When does a star of 5 + 3 + 3 relativistic bosons with masses 1, 4 and 10 collapse?

In the 3D continuum, H = Σ √(pᵢ² + mᵢ²) − GΣ mᵢmⱼ/rᵢⱼ, with ħ = c = 1. The bosons are 5 of mass 1 (A), 3 of mass 4 (B) and 3 of mass 10 (C). Bound G*, the coupling beyond which H has no lower bound.

Final and intermediate bounds are rounded outwards (lower ones down, upper ones up), with each t rounded up. Gaps come from the printed bounds.

1. Sharing out the pairs. By Kato's inequality, √(p² + m²) ≥ |p| ≥ 2/(πr) about any point. Split each pair's attraction between its two ends, and call a particle's total its load. Then H ≥ 0 if G times every load is at most 2/π. In units of G, the strengths total 10 for AA, 48 for BB, 300 for CC, 60 for AB, 150 for AC and 360 for BC.
Split evenly, each A carries (10 + 0.5·60 + 0.5·150)/5 = 23, B carries (48 + 0.5·60 + 0.5·360)/3 = 86 and C carries (300 + 0.5·150 + 0.5·360)/3 = 185. So G* ≥ 2/(π·185) ≥ 0.003441.
If A takes all of AB, A takes all of AC and B takes 0.85 of BC, each A carries (10 + 60 + 150)/5 = 44, B carries (48 + 0.85·360)/3 = 118 and C carries (300 + 0.15·360)/3 = 118. So G* ≥ 2/(π·118) ≥ 0.005395.

2. A collapsing state. √(p² + m²) ≤ |p| + m, and e^(−ar) has ⟨|p|⟩ = 8a/(3π). Clouds from e^(−ar) and e^(−br) have ⟨1/r₁₂⟩ = ab(a² + 3ab + b²)/(a + b)³, which is 5a/8 at a = b. Put A in a state so wide that only its rest mass counts, B in e^(−λr) and C in e^(−2λr). The kinetic energy is at most the rest mass plus 72λ/(3π). The attraction is Gλ times 48·5·1/8 + 300·5·2/8 + 360·2·(1² + 3·2 + 2²)/3³ ≥ 698.33. If that wins, ⟨H⟩ → −∞ as λ grows, so G* ≤ 72/(3π·698.33) ≤ 0.010940.

Result: 0.005395 ≤ G* ≤ 0.010940. Relative to the upper bound, 0.010940, the gaps are 68.5% (even split) and 50.7% (tuned split).

Below collapse, use √(p² + m²) ≥ t|p| + m√(1 − t²) with t ≥ πG·load/2, so that t|p| cancels each load. From above, ⟨√(p² + m²)⟩ ≤ √(⟨p²⟩ + m²). At G = 0.004, t = 0.277, 0.742, 0.742 puts the lowest energy above 5·√(1 − 0.277²) + 12·√(1 − 0.742²) + 30·√(1 − 0.742²) ≥ 32.96. Step 2's state at λ = 1.5 puts it below 5 + 3·√(1.5² + 4²) + 3·√(3² + 10²) − 0.004·1.5·698.33 ≤ 44.95, against the rest mass 47.

Second case. The bosons are 5 of mass 3 (A), 3 of mass 4 (B) and 3 of mass 6 (C).

1. Sharing out the pairs. In units of G, the strengths total 90 for AA, 48 for BB, 108 for CC, 180 for AB, 270 for AC and 216 for BC.
Split evenly, each A carries (90 + 0.5·180 + 0.5·270)/5 = 63, B carries (48 + 0.5·180 + 0.5·216)/3 = 82 and C carries (108 + 0.5·270 + 0.5·216)/3 = 117. So G* ≥ 2/(π·117) ≥ 0.00544.
If A takes 0.3 of AB, A takes all of AC and B takes 0.35 of BC, each A carries (90 + 0.3·180 + 270)/5 = 82.8, B carries (48 + 0.7·180 + 0.35·216)/3 = 83.2 and C carries (108 + 0.65·216)/3 = 82.8. So G* ≥ 2/(π·83.2) ≥ 0.00765.

2. A collapsing state. Put A in e^(−3λr), B in e^(−4λr) and C in e^(−5λr). The kinetic energy is at most the rest mass plus 336λ/(3π). The attraction is Gλ times 90·5·3/8 + 48·5·4/8 + 108·5·5/8 + 180·3·4·(3² + 3·3·4 + 4²)/7³ + 270·3·5·(3² + 3·3·5 + 5²)/8³ + 216·4·5·(4² + 3·4·5 + 5²)/9³ ≥ 2233.8. If that wins, ⟨H⟩ → −∞ as λ grows, so G* ≤ 336/(3π·2233.8) ≤ 0.01596.

Result: 0.00765 ≤ G* ≤ 0.01596. Relative to the upper bound, 0.01596, the gaps are 65.9% (even split) and 52.1% (tuned split).

At G = 0.005, t = 0.651, 0.654, 0.651 puts the lowest energy above 15·√(1 − 0.651²) + 12·√(1 − 0.654²) + 18·√(1 − 0.651²) ≥ 34.12. Step 2's state at λ = 0.29 puts it below 5·√(0.87² + 3²) + 3·√(1.16² + 4²) + 3·√(1.45² + 6²) − 0.005·0.29·2233.8 ≤ 43.40, against the rest mass 45.

Third case. The bosons are 5 of mass 3 (A), 3 of mass 4 (B) and 3 of mass 10 (C).

1. Sharing out the pairs. In units of G, the strengths total 90 for AA, 48 for BB, 300 for CC, 180 for AB, 450 for AC and 360 for BC.
Split evenly, each A carries (90 + 0.5·180 + 0.5·450)/5 = 81, B carries (48 + 0.5·180 + 0.5·360)/3 = 106 and C carries (300 + 0.5·450 + 0.5·360)/3 = 235. So G* ≥ 2/(π·235) ≥ 0.002709.
If A takes 0.61 of AB, A takes all of AC and B takes 0.75 of BC, each A carries (90 + 0.61·180 + 450)/5 ≤ 130.0, B carries (48 + 0.39·180 + 0.75·360)/3 = 129.4 and C carries (300 + 0.25·360)/3 = 130. So G* ≥ 2/(π·130.0) ≥ 0.004897.

2. A collapsing state. Put A in e^(−2λr), B in e^(−3λr) and C in e^(−5λr). The kinetic energy is at most the rest mass plus 272λ/(3π). The attraction is Gλ times 90·5·2/8 + 48·5·3/8 + 300·5·5/8 + 180·2·3·(2² + 3·2·3 + 3²)/5³ + 450·2·5·(2² + 3·2·5 + 5²)/7³ + 360·3·5·(3² + 3·3·5 + 5²)/8³ ≥ 3015.0. If that wins, ⟨H⟩ → −∞ as λ grows, so G* ≤ 272/(3π·3015.0) ≤ 0.009573.

Result: 0.004897 ≤ G* ≤ 0.009573. Relative to the upper bound, 0.009573, the gaps are 71.7% (even split) and 48.8% (tuned split).

At G = 0.003, t = 0.613, 0.610, 0.613 puts the lowest energy above 15·√(1 − 0.613²) + 12·√(1 − 0.610²) + 30·√(1 − 0.613²) ≥ 45.06. Step 2's state at λ = 0.45 puts it below 5·√(0.9² + 3²) + 3·√(1.35² + 4²) + 3·√(2.25² + 10²) − 0.003·0.45·3015.0 ≤ 55.01, against the rest mass 57.